Charge transfer with four strictly correlated electrons on 9 sites of a square lattice

A finite lattice model has four electrons, at most one per site. The sites are A (2,0), B (0,1), C (1,1), D (2,1), E (0,2), F (1,2), G (2,2), H (1,3), J (2,3):

      A
  B C D
  E F G
    H J

The screened pair energy 120 exp(−r/5)/r is rounded to w = 98, 64, 40, 34, 24, 22, 20 at squared distances r² = 1, 2, 4, 5, 8, 9, 10. For 0 ≤ x ≤ 0.7 the mean occupations are ρ = A x, B 0.2 + x, C 0.3, D 0.1 + x, E 0.7 − x, F 0.5, G 0.4, H 1 − x, J 0.8 − x. A plan is a mixture of configurations (lists of occupied sites) with these means, and V(x) is the least mean repulsion of any plan.

The pair energies are
   B  C  D  E  F  G  H  J
A 34 64 98 24 34 40 20 22
B    98 40 98 64 34 34 24
C       98 64 98 64 40 34
D          34 64 98 34 40
E             98 40 64 34
F                98 98 64
G                   64 98
H                      98

Lower bounds. For a potential u on the sites, let c be the least of repulsion minus summed u over the 126 configurations. Averaging over a plan gives V(x) ≥ c + Σ u_i ρ_i(x), a line of slope u_A + u_B + u_D − u_E − u_H − u_J. Each u below is optimal at the stated x, and a configuration that attains c is in brackets.
1. At x = 0, u = (0, 46, 92, 62, 120, 214, 156, 184, 154) has c = 336 − 552 = −216 (AFHJ) and Σuρ = 603.6 − 350x, so V ≥ 387.6 − 350x.
2. At x = 0.7, u = (38, 52, 122, 120, 14, 84, 82, 10, 0) has c = 334 − 294 = 40 (ABCG) and Σuρ = 153.6 + 186x, so V ≥ 193.6 + 186x.
3. Lines 1 and 2 cross at x ≈ 0.36, where u = (0, 18, 84, 54, 44, 114, 60, 84, 46) has c = 242 − 178 = 64 (ABFJ) and Σuρ = 266.8 − 102x, so V ≥ 330.8 − 102x.
4. Lines 1 and 3 cross at x ≈ 0.23, where u = (0, 46, 84, 54, 80, 166, 104, 140, 102) has c = 242 − 314 = −72 (ABFJ) and Σuρ = 442 − 222x, so V ≥ 370 − 222x.
5. Lines 2 and 3 cross at x ≈ 0.48, where u = (34, 28, 94, 92, 42, 108, 58, 38, 0) has c = 260 − 192 = 68 (ABDH) and Σuρ = 187.6 + 74x, so V ≥ 255.6 + 74x.
6. Lines 1 and 4 cross at x ≈ 0.14, where u = (0, 46, 84, 58, 84, 174, 144, 144, 138) has c = 276 − 396 = −120 (AEFJ) and Σuρ = 498 − 262x, so V ≥ 378 − 262x.
7. Lines 3 and 4 cross at x ≈ 0.33, where u = (0, 22, 84, 54, 48, 142, 88, 116, 78) has c = 242 − 242 = 0 (ABFJ) and Σuρ = 353.2 − 166x, so V ≥ 353.2 − 166x.
8. Lines 3 and 5 cross at x ≈ 0.43, where u = (0, 18, 84, 58, 44, 110, 60, 40, 2) has c = 226 − 118 = 108 (ABGH) and Σuρ = 186 − 10x, so V ≥ 294 − 10x.
9. Lines 2 and 5 cross at x ≈ 0.55, where u = (38, 56, 122, 116, 42, 112, 82, 38, 0) has c = 334 − 322 = 12 (ABDF) and Σuρ = 215.6 + 130x, so V ≥ 227.6 + 130x.
10. Lines 1 and 6 cross at x ≈ 0.11, where u = (0, 46, 84, 58, 92, 182, 152, 152, 146) has c = 276 − 420 = −144 (AEFJ) and Σuρ = 525.2 − 286x, so V ≥ 381.2 − 286x.
11. Lines 5 and 8 cross at x ≈ 0.46, where u = (22, 16, 82, 80, 42, 108, 58, 38, 0) has c = 226 − 134 = 92 (ABGH) and Σuρ = 180.4 + 38x, so V ≥ 272.4 + 38x.
12. Lines 2 and 9 cross at x ≈ 0.61, where u = (38, 56, 122, 116, 18, 88, 82, 14, 0) has c = 334 − 298 = 36 (ABCG) and Σuρ = 162.8 + 178x, so V ≥ 198.8 + 178x.

Upper bounds. At both ends, and wherever the highest line changes, a plan attains it:
x = 0: 0.2 BFHJ + 0.2 CEGH + 0.2 EFHJ + 0.2 EGHJ + 0.1 CEHJ + 0.1 DFHJ costs 0.2·382 + 0.2·336 + 0.2·456 + 0.2·398 + 0.1·334 + 0.1·398 = 387.6.
Lines 1 and 10, x = 6.4/64 = 0.1: 0.3 BFHJ + 0.3 CEGH + 0.1 AFHJ + 0.1 DEFJ + 0.1 DEHJ + 0.1 EGHJ costs 0.3·382 + 0.3·336 + 0.1·336 + 0.1·334 + 0.1·304 + 0.1·398 = 352.6.
Lines 10 and 6, x = 3.2/24 = 2/15: 0.3 CEGH + 4/15 BFHJ + 1/6 DEHJ + 0.1 AFHJ + 1/15 BFGJ + 1/15 DEFJ + 1/30 AEGH costs 0.3·336 + (4/15)·382 + (1/6)·304 + 0.1·336 + (1/15)·382 + (1/15)·334 + (1/30)·252 = 5146/15.
Lines 6 and 4, x = 8/40 = 0.2: 0.3 CEGH + 0.2 BDFJ + 0.2 BFHJ + 0.1 AEGH + 0.1 AFHJ + 0.1 DEHJ costs 0.3·336 + 0.2·296 + 0.2·382 + 0.1·252 + 0.1·336 + 0.1·304 = 325.6.
Lines 4 and 7, x = 16.8/56 = 0.3: 0.3 CEGH + 0.2 BDFJ + 0.1 ABFJ + 0.1 AEGH + 0.1 AFHJ + 0.1 BDFH + 0.1 BDHJ costs 0.3·336 + 0.2·296 + 0.1·242 + 0.1·252 + 0.1·336 + 0.1·334 + 0.1·270 = 303.4.
Lines 7 and 3, x = 22.4/64 = 0.35: 0.3 BDFJ + 0.2 CEGH + 0.15 AEGH + 0.15 BDFH + 0.1 ACHJ + 0.05 ABFJ + 0.05 ABGH costs 0.3·296 + 0.2·336 + 0.15·252 + 0.15·334 + 0.1·278 + 0.05·242 + 0.05·226 = 295.1.
Lines 3 and 8, x = 36.8/92 = 0.4: 0.4 BDFJ + 0.1 ABGH + 0.1 ACEH + 0.1 ACGH + 0.1 AEGH + 0.1 BDFH + 0.1 CEGH costs 0.4·296 + 0.1·226 + 0.1·276 + 0.1·292 + 0.1·252 + 0.1·334 + 0.1·336 = 290.
Lines 8 and 11, x = 21.6/48 = 0.45: 0.35 BDFJ + 0.15 ABGH + 0.15 BDFH + 0.1 ACEG + 0.1 ACGH + 0.05 ACEH + 0.05 AEGH + 0.05 CDEH costs 0.35·296 + 0.15·226 + 0.15·334 + 0.1·296 + 0.1·292 + 0.05·276 + 0.05·252 + 0.05·334 = 289.5.
Lines 11 and 5, x = 16.8/36 = 7/15: 1/3 BDFJ + 1/6 ABGH + 1/6 BDFH + 2/15 ACEG + 0.1 ACGH + 1/30 ACEH + 1/30 ADEH + 1/30 CDEH costs (1/3)·296 + (1/6)·226 + (1/6)·334 + (2/15)·296 + 0.1·292 + (1/30)·276 + (1/30)·274 + (1/30)·334 = 4352/15.
Lines 5 and 9, x = 28/56 = 0.5: 0.3 BDFJ + 0.2 ACEG + 0.2 BDFH + 0.1 ABDH + 0.1 ABGH + 0.1 ACGH costs 0.3·296 + 0.2·296 + 0.2·334 + 0.1·260 + 0.1·226 + 0.1·292 = 292.6.
Lines 9 and 12, x = 28.8/48 = 0.6: 0.3 ABDF + 0.2 BDFJ + 0.1 ABGH + 0.1 ACEG + 0.1 ACGH + 0.1 BCDH + 0.1 BDGH costs 0.3·334 + 0.2·296 + 0.1·226 + 0.1·296 + 0.1·292 + 0.1·344 + 0.1·304 = 305.6.
Lines 12 and 2, x = 5.2/8 = 0.65: 0.35 ABDF + 0.15 BDFJ + 0.15 BDGH + 0.1 ABCG + 0.1 ACGH + 0.05 ABDH + 0.05 ACEG + 0.05 BCDH costs 0.35·334 + 0.15·296 + 0.15·304 + 0.1·334 + 0.1·292 + 0.05·260 + 0.05·296 + 0.05·344 = 314.5.
x = 0.7: 0.5 ABDF + 0.2 BDGH + 0.1 ABCG + 0.1 ACGH + 0.1 BCDJ costs 0.5·334 + 0.2·304 + 0.1·334 + 0.1·292 + 0.1·334 = 323.8.
Mixing neighbouring plans attains it in between, so V is exact throughout. Its greatest sag below its end-to-end chord is 61.14, and relative to that the largest gap was 54% with 2 lines, 19% with 3, 14% with 4, 4.9% with 5 to 8, 0.95% with 9 and 0.56% with 10 or 11.

At a kink two potentials are optimal, so their difference stops a combination of counts n from fluctuating:
x | slope | in every optimal plan
0.1 | −350 → −286 | 8n(AB) + 7n(DG) + 6n(CJ) + n(E) = 14, and also n(CJ) = 1
2/15 | −286 → −262 | n(ABCD) = 1
0.2 | −262 → −222 | n(ABC) − n(F) − 8n(J) − 9n(G) = −8, and also n(GJ) = 1
0.3 | −222 → −166 | 3n(ACD) + n(G) − n(E) = 3, and also n(ACD) = 1
0.35 | −166 → −102 | 8n(HJ) + 7n(FG) + n(BE) = 16, and also n(BEHJ) = 2
0.4 | −102 → −10 | n(D) − n(F) − 11n(HJ) = −11, and also n(HJ) = 1
0.45 | −10 → 38 | n(AD) = 1
7/15 | 38 → 74 | n(ABCD) = 2
0.5 | 74 → 130 | 7n(BC) + 6n(DG) + n(AF) = 14, and also n(AF) = 1
0.6 | 130 → 178 | n(EFH) = 1
0.65 | 178 → 186 | 2n(D) + n(ACGJ) = 3
For any bias b between −102 and −10, V(x) − bx is least at x = 0.4.